Lowest level of a quantum-well structure with 150 meV barriers

In this cross-section the outer rectangles reach to infinity. The inner columns are 6, 6 and 6 nm wide, and the inner rows, from the top, 3, 5 and 6 nm high.

  1    2    3    4    5
  6   [7]  [8]  [9]  10
[11] [12]  13   14   15
 16  [17] [18] [19] [20]
 21   22  [23]  24   25

Brackets mark the well material, with V = 0 and effective mass m = 0.067. Elsewhere V = 150 meV and m = 0.084. Bound the lowest level E of −∇·c∇ + V in the plane, where c = (38.1/m) meV·nm², and its binding energy below the continuum of the quantum wells. Then bound the probabilities of some well-occupied rectangles.

Bounds, including those on the binding energy and probabilities, are rounded outwards (lower ones down, upper ones up). Gaps, binding energies and the probabilities' ranges come from the printed bounds.

In meV and nm, c = 568.7 in the well and 453.6 outside. Motion along any one column or row costs at least that line's one-dimensional lowest level ε.

line | well widths | ε ≥
column 1, 6, 11, 16, 21 | 5 nm | 61.3
column 2, 7, 12, 17, 22 | 14 nm | 16.5
column 3, 8, 13, 18, 23 | 3 nm and unbounded | 0
column 4, 9, 14, 19, 24 | 3 nm and 6 nm | 50.4
column 5, 10, 15, 20, 25 | 6 nm | 50.7
row 1, 2, 3, 4, 5 | no well | 150
row 6, 7, 8, 9, 10 | 18 nm | 11.1
row 11, 12, 13, 14, 15 | unbounded | 0
row 16, 17, 18, 19, 20 | unbounded | 0
row 21, 22, 23, 24, 25 | 6 nm | 50.7

The outermost lines put the continuum's edge between 50.714 and 50.715. With ε as the potential along the other axis, and the smaller c throughout, the adiabatic bound is E ≥ 20.0 by columns and 13.4 by rows. Hard walls around a 6 nm strip give E ≤ 568.7×π²/36 ≤ 156.0, too high to show binding.

Hersch's method gives each shared border its own number p, and adds p∫ψ² over that border to the energy on one side and −p∫ψ² on the other, which changes nothing in total. Each rectangle then separates into intervals with these Robin coefficients at their ends (c∂ψ/∂n + pψ = 0), and E is at least the lowest rectangle's level. The table gives each interval's two coefficients and its ground state, with rounded constants and coordinates measured within the rectangle, and adds up the exact levels, each rounded down.

rectangle | x ends: ground state | y ends: ground state | level ≥
1 | (open, −110): exp(0.243x) | (−195, open): exp(−0.430y) | 150 − 26.7 − 83.9 = 39.4
2 | (110, 65): cos(0.229x − 0.81) | (−245, open): exp(−0.540y) | 150 + 23.7 − 132.4 = 41.3
3 | (−65, 105): sinh(0.126(6−x) + 0.61) | (−215, open): exp(−0.474y) | 150 − 7.2 − 102.0 = 40.8
4 | (−105, 155): sinh(0.225(6−x) + 0.79) | (−200, open): exp(−0.441y) | 150 − 23.1 − 88.2 = 38.7
5 | (−155, open): exp(−0.342x) | (−160, open): exp(−0.353y) | 150 − 53.0 − 56.5 = 40.5
6 | (open, −105): exp(0.231x) | (−195, 195): exp(−0.430y) | 150 − 24.4 − 83.9 = 41.7
7 | (105, 125): cos(0.236x − 0.66) | (−95, 245): sin(0.112(3−y) + 0.25) | 31.6 + 7.1 = 38.7
8 | (−125, 110): cosh(0.222(6−x) + 1.3) | (40, 215): cos(0.344y − 0.20) | −28.1 + 67.4 = 39.3
9 | (−110, 145): sinh(0.187(6−x) + 0.94) | (25, 200): cos(0.322y − 0.14) | −20.0 + 58.8 = 38.8
10 | (−145, open): exp(−0.320x) | (−170, 160): cosh(0.377(3−y) + 1.7) | 150 − 46.4 − 64.7 = 38.9
11 | (open, −90): exp(0.158x) | (135, 195): cos(0.303y − 0.67) | −14.3 + 52.0 = 37.7
12 | (90, 125): cos(0.229x − 0.61) | (−25, 95): cos(0.119y + 0.35) | 29.7 + 8.1 = 37.8
13 | (−125, 10): cosh(0.290(6−x) + 0.076) | (−170, −40): cosh(0.398(5−y) − 0.23) | 150 − 38.3 − 71.7 = 40.0
14 | (−10, 70): cos(0.121x + 0.18) | (−225, −25): cosh(0.504(5−y) − 0.11) | 150 + 6.6 − 115.3 = 41.3
15 | (−70, open): exp(−0.154x) | (−210, 170): cosh(0.464(5−y) + 1.1) | 150 − 10.9 − 97.7 = 41.4
16 | (open, −180): exp(0.397x) | (160, −135): sinh(0.296y + 1.2) | 150 − 71.5 − 39.8 = 38.7
17 | (180, 0): cos(0.177(6−x)) | (140, 25): cos(0.190y − 0.91) | 17.7 + 20.5 = 38.2
18 | (0, 60): cos(0.120x) | (65, 170): cos(0.230y − 0.46) | 8.2 + 29.9 = 38.1
19 | (−60, 85): sinh(0.0882(6−x) + 0.68) | (125, 225): cos(0.274y − 0.68) | −4.5 + 42.6 = 38.1
20 | (−85, open): exp(−0.149x) | (220, 210): cos(0.300y − 0.91) | −12.8 + 51.1 = 38.3
21 | (open, −155): exp(0.342x) | (open, −160): exp(0.353y) | 150 − 53.0 − 56.5 = 40.5
22 | (155, −175): cosh(0.386x + 1.4) | (open, −140): exp(0.309y) | 150 − 67.7 − 43.3 = 39.0
23 | (175, 185): cos(0.281x − 0.83) | (open, −65): exp(0.114y) | 45.0 − 7.5 = 37.5
24 | (−185, 40): cosh(0.412(6−x) + 0.22) | (open, −125): exp(0.276y) | 150 − 76.9 − 34.5 = 38.6
25 | (−40, open): exp(−0.0882x) | (open, −220): exp(0.485y) | 150 − 3.6 − 106.8 = 39.6

Hence E ≥ 37.5, set by rectangle 23. Subdividing tightens this. Each row below uses the optimal p on its grid for the lower bound, and Rayleigh–Ritz with piecewise biquadratic functions for the upper one. Those end in exponential tails.

parts per inner side | per open side | numbers p | lower | upper | gap/binding | time
1 | 1 | 40 | 38.22 | 42.40 | 40% | 10 ms
2 | 2 | 180 | 39.64 | 40.48 | 8.0% | 30 ms
4 | 4 | 760 | 40.05 | 40.23 | 1.7% | 90 ms
8 | 8 | 3120 | 40.173 | 40.217 | 0.42% | 0.4 s
16 | 17 | 13284 | 40.205 | 40.216 | 0.10% | 2.9 s

It binds by 10.498 to 10.510 meV (the table divides by the first), where the adiabatic bound allows 30.8 and the certificate 13.3.

Add a potential ±v where the ground state has probability P. As a trial state it gives E(±v) ≤ E ± vP, so with E ≤ 40.216, Hersch's lower bounds on E(+v) and E(−v) confine P.

place | v | E(+v) ≥ | E(−v) ≥ | proved range of P | best trial state
18 | 2 | 40.651 | 39.678 | 21.7% to 26.9% | 24.3%
17 | 2 | 40.531 | 39.800 | 15.7% to 20.8% | 18.2%
23 | 2 | 40.475 | 39.840 | 12.9% to 18.8% | 15.8%
12 | 2 | 40.413 | 39.917 | 9.8% to 15.0% | 12.4%
the barrier | 5 | 40.729 | 39.600 | 10.2% to 12.4% | 11.3%